Using the spin of an open shell in a 2-RDM bound: 5 electrons in 5 orbitals of CH₂=CHCH₂···Cl···H with Cl 2.19 Å from C2 and 1.74 Å from H10

The reacting complex CH₂=CHCH₂···Cl···H, with Cl 2.19 Å from C2 and 1.74 Å from H10, in a straight line. Bond lengths in Å: C2–H6 1.09. We keep 5 electrons in 5 atom-centred combinations of ROHF/6-31G* orbitals of the doublet, and freeze the other 36. They are 1 = sp(C2→H6), 2 = s(H6), 3 = p(Cl→C2), 4 = sp(C2→Cl), 5 = s(H10).

H = Σ h_pq E_pq + ½ Σ (pq|rs)(E_pq E_rs − δ_qr E_ps), where E_pq = a_p†a_q + b_p†b_q, and a and b annihilate up and down electrons. Our bounds are for this finite model, defined by these rounded integrals, with h_pq = h_qp, (pq|rs) = (qp|rs) = (rs|pq) and all others zero. Repulsion integrals under 2 were replaced by their mean field. All energies are in millihartree.
h11 = −1895, h22 = −1537, h33 = −1627, h44 = −1757, h55 = −1148, h12 = −434, h13 = −21, h14 = −108, h15 = 1, h23 = −18, h24 = 5, h25 = 1, h34 = −145, h35 = 132
(11|11) = 813, (11|22) = 501, (11|33) = 262, (11|44) = 599, (11|55) = 135, (22|22) = 820, (22|33) = 202, (22|44) = 361, (22|55) = 119, (33|33) = 572, (33|44) = 314, (33|55) = 287, (44|44) = 637, (44|55) = 149, (55|55) = 632
(12|12) = 15, (14|14) = 61, (24|24) = 6, (34|34) = 7, (35|35) = 4, (45|45) = 2
(11|12) = 8, (11|13) = 4, (11|14) = 10, (11|15) = −2, (11|24) = 2, (11|34) = −17, (11|35) = 8, (11|45) = −14, (22|12) = 26, (22|13) = 5, (22|14) = 2, (22|23) = −4, (22|24) = −20, (22|34) = −5, (22|35) = 4, (22|45) = −5, (33|12) = −2, (33|13) = −4, (33|14) = 20, (33|24) = 9, (33|35) = 8, (33|45) = 2, (44|12) = −13, (44|13) = 2, (44|14) = 23, (44|15) = −2, (44|24) = 13, (44|34) = −3, (44|35) = 9, (44|45) = −13, (55|13) = −4, (55|14) = 6, (55|24) = 3, (55|34) = −5, (55|35) = −10, (55|45) = −17
(12|14) = 2, (12|24) = −3, (13|14) = −5, (14|15) = −3, (14|34) = 5

How cheaply can we narrow the window on the energy E of the lowest doublet, and how much comes from its spin alone? The variational 2-RDM (two-electron reduced density matrix) lower bound, or bootstrap, is a semidefinite program. Its unknowns are the one- and two-body moments (expectation values), and it minimizes ⟨H⟩ under conditions that the true state meets. The moments that it finds, the minimizer, need not be those of any state. They can be taken real, and averaged over spin rotations. For an open shell, averaging over rotations makes the program smaller but the bound weaker. We start with the sum rules ⟨N⟩ = 5, ⟨E_pq N⟩ = 5⟨E_pq⟩ and ⟨S²⟩ = ¾, and with ⟨O†O⟩ ≥ 0 for every O that removes two electrons (the P condition), adds two (Q) or moves one (G). Our plan from the start is to take the state with Sz = S in place of the average over rotations. In the first step we compare that with some cheap conditions, and then we set a target for the gap. At each later step we try further conditions, going on to larger ones, up to a limit, if none gains much. We shortlist them by their results, and from that list keep the cheapest that meets the target, or else the cheapest that gains at least nine tenths as much as the best.

For orbital 1, say, α1 = a1†a1, β1 = b1†b1, α1′ = 1 − α1, n1 = E11, q1 = n1 − 1, S1 is its spin, and s1 projects on single occupation. A configuration lists the number of electrons in each orbital. The upper bound comes from a trial state, here the lowest doublet eigenvector, at −6104.033. Its main configurations, with their weights rounded down, are 11111 32.2%, 20111 14.1%, 11201 13.1%, 02111 8.8%, 20201 7.2%, 11210 6.2%. Numbers are computed in floating point unless they are called proved. Proved bounds are rounded outwards. Unproved energies and gains can be off by 1 in their last digit, as we round them so that they add up. Working uses the printed numbers, an expectation value given without working uses the unrounded moments, and a 0 may be a small number rounded.

Step 1. P, Q and G give −6108.880, which leaves a gap of 4.847. We show a few of the moments, rounded, in units of 10⁻⁴. We mostly pick ones that differ a lot from the trial state's, or that a test below depends on.
moment | meaning | trial state | minimizer
S1·S2 | spin correlation of sp(C2→H6) and s(H6) | −4322 | −4361
S1·S4 | spin correlation of sp(C2→H6) and sp(C2→Cl) | 139 | 298
S2·S3 | spin correlation of s(H6) and p(Cl→C2) | 76 | 158
S2·S4 | spin correlation of s(H6) and sp(C2→Cl) | −146 | −269
S2·S5 | spin correlation of s(H6) and s(H10) | −28 | 99
E53 | an electron from p(Cl→C2) to s(H10) | −5220 | −5257
E41² | a pair from sp(C2→H6) to sp(C2→Cl) | −75 | −201
Against the trial state, the minimizer changes the terms of H that move no electrons by −7.54. Among the others, it saves most on moving an electron from p(Cl→C2) to s(H10) (−1.07), then a pair from sp(C2→H6) to sp(C2→Cl) (−0.77), then an electron from sp(C2→Cl) to s(H10) (−0.34).

In this step we search separately for inequalities that involve the total spin, and reserve up to two numbered tests for them, even if other kinds of test promise more. To find the other numbered tests, we scan thousands of simple inequalities and equations at the minimizer, and pick a few that it breaks, favouring short ones with a large estimated gain. For contrast, we sometimes add one that it meets.

(1) Let T = S1 + S2, the spin of sp(C2→H6) and s(H6), and R = S − T. They must couple to spin ½, so T·S = ½(S² + T² − R²) is 0 if T² = 0, and otherwise has these ranges: T² = ¾, −¼ to ¾; T² = 2, −½ to 1. So T² − T·S ≥ 0.
⟨T·R⟩ = ⟨S1·S3 + S1·S4 + S1·S5 + S2·S3 + S2·S4 + S2·S5⟩ = −149 + 298 + (−6) + 158 + (−269) + 99 = 131
With T·S = T² + T·R, ⟨T² − T·S⟩ = ⟨−T·R⟩ = −131, which is impossible. The trial state gives 16.6.

(2) An odd number of electrons in sp(C2→H6), s(H6) and s(H10) leaves a net spin. With Y = q1 + q2 + q5 and T = S1 + S2 − S5, Y + 2Tz is odd, so its square is at least 1, and averaging over rotations gives 3Y² + 4T² ≥ 3.
⟨Y²⟩ = ⟨3 − s1 − s2 − s5 + 2 q1q2 + 2 q1q5 + 2 q2q5⟩ = 30000 − 5832 − 5862 − 8315 + 2(−4126) + 2(−13) + 2(−8) = 1697
⟨T²⟩ = ⟨¾ s1 + ¾ s2 + ¾ s5 + 2 S1·S2 − 2 S1·S5 − 2 S2·S5⟩ = ¾(5832) + ¾(5862) + ¾(8315) + 2(−4361) − 2(−6) − 2(99) ≈ 6099
⟨3Y² + 4T² − 3⟩ = 3(1697) + 4(6099) − 30000 = −513, which is impossible. The trial state gives 244. Mixing in 513/757 ≈ 68% of the trial state would repair it, so alone it can close at most that much of the gap.

Erdahl's T2 condition is ⟨O†O + OO†⟩ ≥ 0 for any sum O of products of a creator followed by two annihilators. The three-body terms cancel.
(3) This tests the amplitude for moving two electrons from sp(C2→H6) and p(Cl→C2) to sp(C2→Cl) and s(H10) with the T2 operators u = a5†a1a2, v = a3†a2a4 and w = b5†a1b4, writing (u,v) for ⟨u†v + vu†⟩.
(u,u) = ⟨α1α2α5′ + α1′α2′α5⟩ = ⟨¼ + ¼ q1q2 − ¼ q1q5 − ¼ q2q5 + ⅓ S1·S2 − ⅓ S1·S5 − ⅓ S2·S5⟩ = 2500 + ¼(−4126) − ¼(−13) − ¼(−8) + ⅓(−4361) − ⅓(−6) − ⅓(99) ≈ −10.9, which is already impossible
(v,v) = ⟨α2α3′α4 + α2′α3α4′⟩ = ⟨¼ − ¼ q2q3 + ¼ q2q4 − ¼ q3q4 − ⅓ S2·S3 + ⅓ S2·S4 − ⅓ S3·S4⟩ = 2500 − ¼(−522) + ¼(518) − ¼(−2689) − ⅓(158) + ⅓(−269) − ⅓(−3277) ≈ 4382
(w,w) = ⟨α1β4β5′ + α1′β4′β5⟩ = ⟨¼ + ¼ q1q4 − ¼ q1q5 − ¼ q4q5 − ⅓ S1·S4 + ⅓ S1·S5 − ⅓ S4·S5⟩ = 2500 + ¼(−587) − ¼(−13) − ¼(−306) − ⅓(298) + ⅓(−6) − ⅓(1298) = 1899
(u,v) = ⟨a4†a5†a3a1⟩ = ⟨⅙ E41E53 − ⅙ E51E43⟩ = ⅙(−453) − ⅙(511) ≈ −161
(u,w) = ⟨a5†b4†b5a2⟩ = ⟨⅙ E42 + ⅙ E42q5 + ⅓ E52E45⟩ = ⅙(−264) + ⅙(98) + ⅓(316) ≈ 78
(v,w) = 0
For O = 20u + v − w, (O,O) = 400(−10.9) + 4382 + 1899 + 40(−161) − 40(78) − 2(0) = −7639, which is impossible. The trial state gives 4203. So alone it can close at most 7639/11842 ≈ 65% of the gap.

T1 is like T2, but for products of three annihilators. Braces limit O to some orbitals. Three sets in braces give the orbitals for each of O's three factors. Doublet or quartet limits O to that spin. We can ask that a few orbitals have a positive reduced density matrix, with only the electron numbers and spins that the other orbitals can complete. Its higher moments are new unknowns, shared with any other condition on those orbitals.
A condition's cost is its number of Lagrange multipliers: one for an equation or inequality, and r(r + 1)/2 for each spin block with r rows, which makes 1000 for P, Q and G. Its least eigenvalue is that of its matrix at the current minimizer, in the moments' units, with a row for each distinct product of operators. Its gain is the rise in the bound when we add it and solve again. A density matrix has a row for each allowed state. Higher moments are chosen to make the least eigenvalue as large as possible, even where kept conditions share them.
Instead of averaging over rotations, we can take the member |ψ⟩ of the multiplet with Sz = S. Its up and down moments are then separate unknowns, the sum rules say that N↑ − 3, N↓ − 2 and S₊ = Σ a_p†b_p annihilate it, and each block has one change in Sz instead of one spin.
To search for good orbitals for a type of condition, we estimate the gains of many choices, solve with up to three of the most promising, and list the best. Other candidates may just take the orbitals of a numbered test. In all we solve with 17 conditions, and list 10.
condition | cost | least eigenvalue | gain
(1) alone | 1 | – | 0.665
(2) alone | 1 | – | 0.239
(3) alone | 1 | – | 0.212
(1) for every choice of orbitals | 10 | – | 0.665
T1 on {3,4,5} | 37 | −45 | 1.368
T2 on {1,2} | 39 | 8.6 | 0.000
quartet T2 on {1,3,4,5}†{3,5}{4,5} | 78 | −101 | 0.950
density matrix of {1,2,5} | 103 | −6.0 | 0.470
T2 on {1,2,3,5}†{1,2}{1,2} | 146 | −53 | 0.719
P, Q and G for Sz = S | 2795 | – | 3.348
Taking Sz = S gains most in this table, but we put a low cap on the others' cost. Adding all of T1 instead would gain 4.276 at a cost of 875. As planned, we take Sz = S from now on, and the gap falls to 1.499. We set a target of 0.2.

Step 2. The unit is now 10⁻⁵.
moment | meaning | trial state | minimizer
α3 − β3 | spin density of p(Cl→C2) | −14785 | −14875
α5 − β5 | spin density of s(H10) | 70249 | 70404
S1·S4 | spin correlation of sp(C2→H6) and sp(C2→Cl) | 1386 | 2260
S2·S4 | spin correlation of s(H6) and sp(C2→Cl) | −1458 | −2235
E41² | a pair from sp(C2→H6) to sp(C2→Cl) | −755 | −1385

(4) This tests the amplitude for moving an electron from sp(C2→H6) to sp(C2→Cl) with the T1 operators u = a1a2b4, v = b1a2a4 and w = a2a4b4.
(u,u) = ⟨α1α2β4 + α1′α2′β4′⟩ = ⟨1 − α1 − α2 − β4 + α1α2 + α1β4 + α2β4⟩ = 17
(v,v) = ⟨β1α2α4 + β1′α2′α4′⟩ = ⟨1 − β1 − α2 − α4 + β1α2 + β1α4 + α2α4⟩ = 27597
(w,w) = ⟨α2α4β4 + α2′α4′β4′⟩ = ⟨1 − α2 − α4 − β4 + α2α4 + α2β4 + α4β4⟩ = 17960
(u,v) = ⟨−a1†b4†b1a4⟩ = 1488
(u,w) = ⟨a4†a1 − a4†a1α2 − a4†a1β4⟩ = −535
(v,w) = ⟨−b4†b1 + b4†b1α2 + b4†b1α4⟩ = 259
For O = 20u − v + w, (O,O) = 400(17) + 27597 + 17960 − 40(1488) + 40(−535) − 2(259) = −29081, which is impossible. The trial state gives 14474.

(5) X = α1 + α2 + β4 − 1 takes integer values, so X(X − 1) ≥ 0.
⟨½X(X − 1)⟩ = ⟨1 − α1 − α2 − β4 + α1α2 + α1β4 + α2β4⟩ = 100000 − 56445 − 43787 − 17996 + 245 + 9002 + 8998 = 17, so it holds. The trial state gives 73.

(6) In a doublet, the spins of p(Cl→C2) and sp(C2→Cl) are correlated equally along every axis, since 3 S3z S4z − S3·S4 has spin 2, which can't couple ½ to ½.
⟨3 S3z S4z − S3·S4⟩ = ⟨½ α3α4 − ½ β3α4 − ½ α3β4 + a3†b4†b3a4 + ½ β3β4⟩ = ½(18070) − ½(47328) − ½(13697) + 21404 + ½(38) = −54.5, which is impossible.

Spin-resolved P, Q and G count only the part of O|ψ⟩ whose spin equals its Sz = M ≥ 0. With O′ = [S₊, O] and O″ = [S₊, O′], its squared norm is ⟨O†O⟩ − ⟨O′†O′⟩/(2M + 2) + ⟨O″†O″⟩/(2(2M + 2)(2M + 3)). The quadrupole sum rules say that all two-body operators of spin 2 have zero expectation in a doublet.
We solve with 13 conditions, and list 10.
condition | cost | least eigenvalue | gain
(4) with any coefficients | 6 | −79 | 0.113
quadrupole sum rules | 55 | – | 0.155
T1 on {1,2,4} | 92 | −139 | 0.473
T2 on {1,2,4}†{1}{2} | 102 | −73 | 0.083
T2 on {1,2} | 116 | 9.2 | 0.000
density matrix of {1,2,4} | 205 | – | 0.861
spin-resolved P | 380 | −326 | 0.085
spin-resolved Q | 380 | −200 | 0.037
density matrices of {1,2,3}, {1,2,4} and {1,3,4} | 615 | – | 1.176
spin-resolved G | 1600 | −355 | 0.377
We keep the density matrices of {1,2,3}, {1,2,4} and {1,3,4}, and the gap falls to 0.323.

Step 3.
moment | meaning | trial state | minimizer
α1 − β1 | spin density of sp(C2→H6) | 1304 | 1382
α5 − β5 | spin density of s(H10) | 70249 | 70157
S1·S4 | spin correlation of sp(C2→H6) and sp(C2→Cl) | 1386 | 1455
S2·S4 | spin correlation of s(H6) and sp(C2→Cl) | −1458 | −1530
E32 | an electron from s(H6) to p(Cl→C2) | −1908 | −1568

(7) In a doublet, the spins of p(Cl→C2) and s(H10) are correlated equally along every axis, since S3·S5 − 3 S3z S5z has spin 2, which can't couple ½ to ½.
⟨S3·S5 − 3 S3z S5z⟩ = ⟨−½ α3α5 + ½ β3α5 + ½ α3β5 − a3†b5†b3a5 − ½ β3β5⟩ = −½(37622) + ½(59840) + ½(8353) − 15275 − ½(48) = −13.5, which is impossible.

We solve with 19 conditions, and list 12. From a long list like this one we also drop some at random, but never the best of all.
condition | cost | least eigenvalue | gain
density matrix of {1,5} | 26 | – | 0.000
quadrupole sum rules | 55 | – | 0.061
T1 on {1,3,5} | 92 | −5.5 | 0.002
T2 on {1,2} | 116 | 74 | 0.000
density matrix of {1,2,4} | 205 | – | 0.000
density matrix of {1,3,5} | 205 | – | 0.016
spin-resolved Q | 380 | −30 | 0.007
spin-resolved P | 380 | −158 | 0.024
T2 on {1,2}†{3,4}{3,4,5} | 548 | −104 | 0.007
T1 on {1,2,3,4} | 620 | −105 | 0.132
density matrices of {1,2,5}, {1,3,5}, {1,4,5} and {2,3,4} | 820 | – | 0.040
spin-resolved G | 1600 | −164 | 0.064
The last addition has cut the gain of the density matrix of {1,2,4} from 0.861 to 0.000. We keep T1 on {1,2,3,4}, and the gap falls to 0.191.

T2′ extends T2 by letting each of its two squares add its own single annihilators, on any of the same orbitals, to O.
That meets the target. All three spin-resolved conditions and the quadrupole sum rules, in place of our additions, would leave 0.984. Leaving out each addition in turn would lose 0.215 and 0.132. For comparison, P, Q and G for Sz = S would leave 0.069 with all of T1 at a cost of 2660, or 0.004 with all of T2′ at a cost of 36960.

For the conditions that we kept, the Lagrange multipliers write H as a constant plus terms with nonnegative expectation values (a sum-of-squares certificate, too long to print). Rounding them and the trial state, checking in exact arithmetic and rounding the result outwards proves −6104.225 ≤ E ≤ −6104.033.
Evaluating the certificate in the trial state shows where the remaining gap is, rounded so as to add up: 0.012 in P, 0.011 in Q, 0.125 in G, 0.024 in the density matrices of {1,2,3}, {1,2,4} and {1,3,4} and 0.019 in T1 on {1,2,3,4}.